An expectation value from energy bounds for a linear-plus-cubic potential on the half-line

(a) A particle on the half-line x > 0, with ψ(0) = 0, has H = −d²/dx² + V with V = x³/2 + x/4 (ħ²/2m = 1). E₀ is its lowest energy. Enclose ⟨x⟩₀, the average in the eigenstate of energy E₀.
(b) As in (a), with V = x³/2 + x/2.

Bounds are rounded outwards (lower ones down, upper ones up). Gaps and percentages come from the rounded numbers as printed.

(a) Writing ψ = xf(x) makes f a radial function in 3 dimensions, with ∇²f = f″ + 2f′/x and weight x².

If H + λO ≥ e, then E₀ + λ⟨O⟩₀ ≥ e. With an upper bound on E₀, each sign of λ bounds ⟨O⟩₀ from one side. Here O = x. The state f = e^(−a²x²/2) has ⟨xⁿ⁺²⟩/⟨xⁿ⟩ = (n + 3)/(2a²) and ⟨x⟩ = 2/(√π·a), and kinetic energy 3a²/2. So ⟨H⟩ = 3a²/2 + 2/(√π·a³) + 1/(2√π·a), which has a minimum near a = 1.04, and a = 17/16 gives E₀ ≤ 867/512 + 8192/(4913√π) + 8/(17√π) < 2.8996. That decimal is used below.

For real W(x), integrating ‖f′ + Wf‖² by parts gives H = A†A + U, with A = d/dx + W and U = V + div W − W², where div W = W′ + 2W/x (it is enough to treat f that vanish near x = 0). As A†A ≥ 0, H ≥ inf U, and a number lies under U if the difference can be written with no negative term.

With λ = 2, V becomes x³/2 + 9x/4. For W = 13x/10 + 7/80,
  div W = 39/10 + 7/(40x) and W² = 169x²/100 + 91x/400 + 49/6400
  U = x³/2 − 169x²/100 + 809x/400 + 24911/6400 + 7/(40x)
  x(U − 6259/1280) = x⁴/2 − 169x³/100 + 809x²/400 − 399x/400 + 7/40 = (1/2)(x² − 169x/100 + 7/12)² + (7/1000)(x − 5/6)² + 247x²/60000 ≥ 0
so H + 2O ≥ 6259/1280 > 4.889. Hence ⟨O⟩₀ ≥ (6259/1280 − 2.8996)/2 > 0.995.

With λ = −2, V becomes x³/2 − 7x/4. For W = 5x/4 − 1 + 5/(12x),
  div W = 15/4 − 2/x + 5/(12x²) and W² = 25x²/16 − 5x/2 + 49/24 − 5/(6x) + 25/(144x²)
  U = x³/2 − 25x²/16 + 3x/4 + 41/24 − 7/(6x) + 35/(144x²)
  x²(U − 3/10) = x⁵/2 − 25x⁴/16 + 3x³/4 + 169x²/120 − 7x/6 + 35/144 = (x − 5/3)²[(x − 1/2)²(x/2 + 23/100) + (147/400)(x − 2/7)²] + x⁴/150 + x³/900 ≥ 0
so H − 2O ≥ 3/10 = 0.3. Hence ⟨O⟩₀ ≤ (3/10 − 2.8996)/(−2) = 6499/5000 < 1.300.

So 0.995 ≤ ⟨x⟩₀ ≤ 1.300, a gap of 68% of the observable's standard deviation (0.446). Numerically (uncertified) ⟨x⟩₀ ≈ 1.0911. On the same scale the lower bound misses it by 22%, and the upper by 47%.

(b) The state f = e^(−a²x²/2) has ⟨xⁿ⁺²⟩/⟨xⁿ⟩ = (n + 3)/(2a²) and ⟨x⟩ = 2/(√π·a), and kinetic energy 3a²/2. So ⟨H⟩ = 3a²/2 + 2/(√π·a³) + 1/(√π·a), which has a minimum near a = 1.06, and a = 17/16 gives E₀ ≤ 867/512 + 8192/(4913√π) + 16/(17√π) < 3.1651. That decimal is used below.

With λ = 1, V becomes x³/2 + 3x/2. For W = 13x/10,
  div W = 39/10 and W² = 169x²/100
  U = x³/2 − 169x²/100 + 3x/2 + 39/10
  U − 39/10 = x³/2 − 169x²/100 + 3x/2 = (1/2)x(x − 169/100)² + 1439x/20000 ≥ 0
so H + O ≥ 39/10 = 3.9. Hence ⟨O⟩₀ ≥ (39/10 − 3.1651) = 7349/10000 > 0.734.

With λ = −1, V becomes x³/2 − x/2. For W = 9x/8 − 3/8 + 1/(8x),
  div W = 27/8 − 3/(4x) + 1/(8x²) and W² = 81x²/64 − 27x/32 + 27/64 − 3/(32x) + 1/(64x²)
  U = x³/2 − 81x²/64 + 11x/32 + 189/64 − 21/(32x) + 7/(64x²)
  x²(U − 611/320) = x⁵/2 − 81x⁴/64 + 11x³/32 + 167x²/160 − 21x/32 + 7/64 = (x − 1/3)²[(x − 7/5)²(x/2 + 2687/5760) + (7/5760)(x − 103/35)²] + (1/3780)(x − 5)² ≥ 0
so H − O ≥ 611/320 > 1.909. Hence ⟨O⟩₀ ≤ (611/320 − 3.1651)/(−1) = 50229/40000 < 1.256.

So 0.734 ≤ ⟨x⟩₀ ≤ 1.256, a gap of 119% of the observable's standard deviation (0.440). Numerically (uncertified) ⟨x⟩₀ ≈ 1.0709. On the same scale the lower bound misses it by 77%, and the upper by 42%.